He⁺ in a spherical cavity with a screening cloud: local-energy bounds

In atomic units, H = −½∇² − 2/r + 1 − (4/27)r² acts in the 3D continuum region r < 1.5, with ψ = 0 at r = 1.5. The terms after the first two are the potential of a uniform cloud of charge −1 that fills the ball. Bound E, the lowest level with ℓ = 0, from both sides. Levels are counted within that sector.

Bounds, including intermediate ones, are rounded outwards (lower ones down, upper ones up). Gaps and shortfalls come from the printed numbers.

The terms 1 − (4/27)r² are at least 2/3. Removing the wall at r = 1.5 lowers every level, to the Coulomb level n = 1, so E ≥ −2²/(2·1²) + 2/3 ≥ −1.334. A share 0.95 of the kinetic energy holds −2/r above its level n = 1, −2/0.95. The other 0.05 sees the empty cavity, whose lowest level exceeds 2.193, so E ≥ 0.05·2.193 − 2/0.95 + 2/3 ≥ −1.329. The tangent 2/r ≤ (1/8)/r² + 8 turns the empty cavity's Bessel order 1/2 into 0. That function's first positive zero exceeds 2.404, so E ≥ 2.404²/4.5 − 8 + 2/3 ≥ −6.050.

Put r = 1.5x and write the radial function as f(x). On 0 < x < 1,
  Hf = [−2x f″ − 4f′ − (12 − 9x + 3x³)f]/(9x).
The boundary condition is f(1) = 0. If f > 0 inside, E lies between the extremes of the local energy e = Hf/f (Barta). For e to stay finite, f needs f′(0) = −3f(0) (the cusp) and f″(1) = −2f′(1).

For f = a₀ + a₁x + a₂x² + a₃x³ that means 3a₀ + a₁ = 0, a₀ + a₁ + a₂ + a₃ = 0 and a₁ + 3a₂ + 6a₃ = 0, so f = 1 − 3x + 3x² − x³ = (1 − x)(1 − 2x + x²). It has a multiple zero at an end, and gives no two-sided bound.

Degree 5 allows:
  f = (1 − x)(4 − 8x + 10x² − 7x³ + 2x⁴) = 4 − 12x + 18x² − 17x³ + 9x⁴ − 2x⁵,
  f′ = −12 + 36x − 51x² + 36x³ − 10x⁴,
  f″ = 36 − 102x + 108x² − 40x³,
  9x·Hf = −36x + 84x² − 6x³ − 105x⁴ + 51x⁵ + 33x⁶ − 27x⁷ + 6x⁸,
  e = (−12 + 16x + 14x² − 21x³ − 4x⁴ + 7x⁵ − 2x⁶)/(12 − 24x + 30x² − 21x³ + 6x⁴).
Expand both polynomials in x^j(1 − x)^(6 − j):
j | numerator | denominator | ratio
0 | −12 | 12 | −1.00
1 | −56 | 48 | −1.17
2 | −86 | 90 | −0.96
3 | −45 | 99 | −0.45
4 | −3 | 63 | −0.05
5 | 0 | 21 | 0.00
6 | −2 | 3 | −0.67
The denominators are positive, so f has no other zero and e is a weighted mean of the ratios. Rows 1 and 5 prove −1.17 ≤ E ≤ 0.00. Subdivision sharpens that to −1.05 ≤ E ≤ −0.23, with e least near x = 0.12.

Degree 8 does better:
  f = (1 − x)(620 − 1240x + 1437x² − 1126x³ + 647x⁴ − 270x⁵ + 74x⁶ − 10x⁷) = 620 − 1860x + 2677x² − 2563x³ + 1773x⁴ − 917x⁵ + 344x⁶ − 84x⁷ + 10x⁸,
  f′ = −1860 + 5354x − 7689x² + 7092x³ − 4585x⁴ + 2064x⁵ − 588x⁶ + 80x⁷,
  f″ = 5354 − 15378x + 21276x² − 18340x³ + 10320x⁴ − 3528x⁵ + 560x⁶,
  9x·Hf = −4224x + 12648x² − 17931x³ + 16257x⁴ − 9966x⁵ + 4716x⁶ − 2655x⁷ + 1875x⁸ − 942x⁹ + 252x¹⁰ − 30x¹¹,
  e = (−1408 + 2808x − 3169x² + 2250x³ − 1072x⁴ + 500x⁵ − 385x⁶ + 240x⁷ − 74x⁸ + 10x⁹)/(1860 − 3720x + 4311x² − 3378x³ + 1941x⁴ − 810x⁵ + 222x⁶ − 30x⁷).
Expand both polynomials in x^j(1 − x)^(9 − j):
j | numerator | denominator | ratio
0 | −1408 | 1860 | −0.75699
1 | −9864 | 13020 | −0.75760
2 | −31393 | 41511 | −0.75626
3 | −59581 | 78879 | −0.75535
4 | −74281 | 98244 | −0.75609
5 | −62873 | 83070 | −0.75687
6 | −36044 | 47637 | −0.75664
7 | −13498 | 17847 | −0.75632
8 | −3000 | 3960 | −0.75758
9 | −300 | 396 | −0.75758
Rows 1 and 3, rounded outwards, prove −0.75761 ≤ E ≤ −0.75534. Subdivision sharpens that to −0.75758 ≤ E ≤ −0.75621, with e least at x = 1.

The next level in the sector is Δ ≈ 6.09 higher. Polynomials fitted to flatten e about a numerical solution's energy, checked exactly, give:
degree | lower | upper | gap/Δ | seconds
5 | −0.87 | −0.60 | 0.044 | 0.007
7 | −0.7579 | −0.7551 | 4.6e-4 | 0.01
9 | −0.7564979 | −0.7564965 | 2.3e-7 | 0.02

At E ≈ −0.7565 the eigenfunction's series begins 1 − 3x + 4.32x² − 4.13x³ + 2.87x⁴ − 1.51x⁵, and f/620 begins 1 − 3x + 4.32x² − 4.13x³ + 2.86x⁴ − 1.48x⁵. The printed f of degree 8 has ⟨r⟩ ≈ 0.5812, against 0.5812 for the eigenfunction (both uncertified). Its bounds are 2.2e-4 Δ apart, while its mean energy agrees with E to 1e-8 Δ. The comparison bounds fall short of the best upper bound by 0.095 Δ (free atom), 0.094 Δ (shared kinetic energy) and 0.87 Δ (inverse-square tangent).

Local-energy bounds on the same level with ∂ψ/∂r = −σψ at r = 1.5:
σ | lower | upper
0 | −1.5701 | −1.5700
0.7 | −1.3065 | −1.3064
7 | −0.8814 | −0.8813
∞ (ψ = 0) | −0.7565 | −0.7564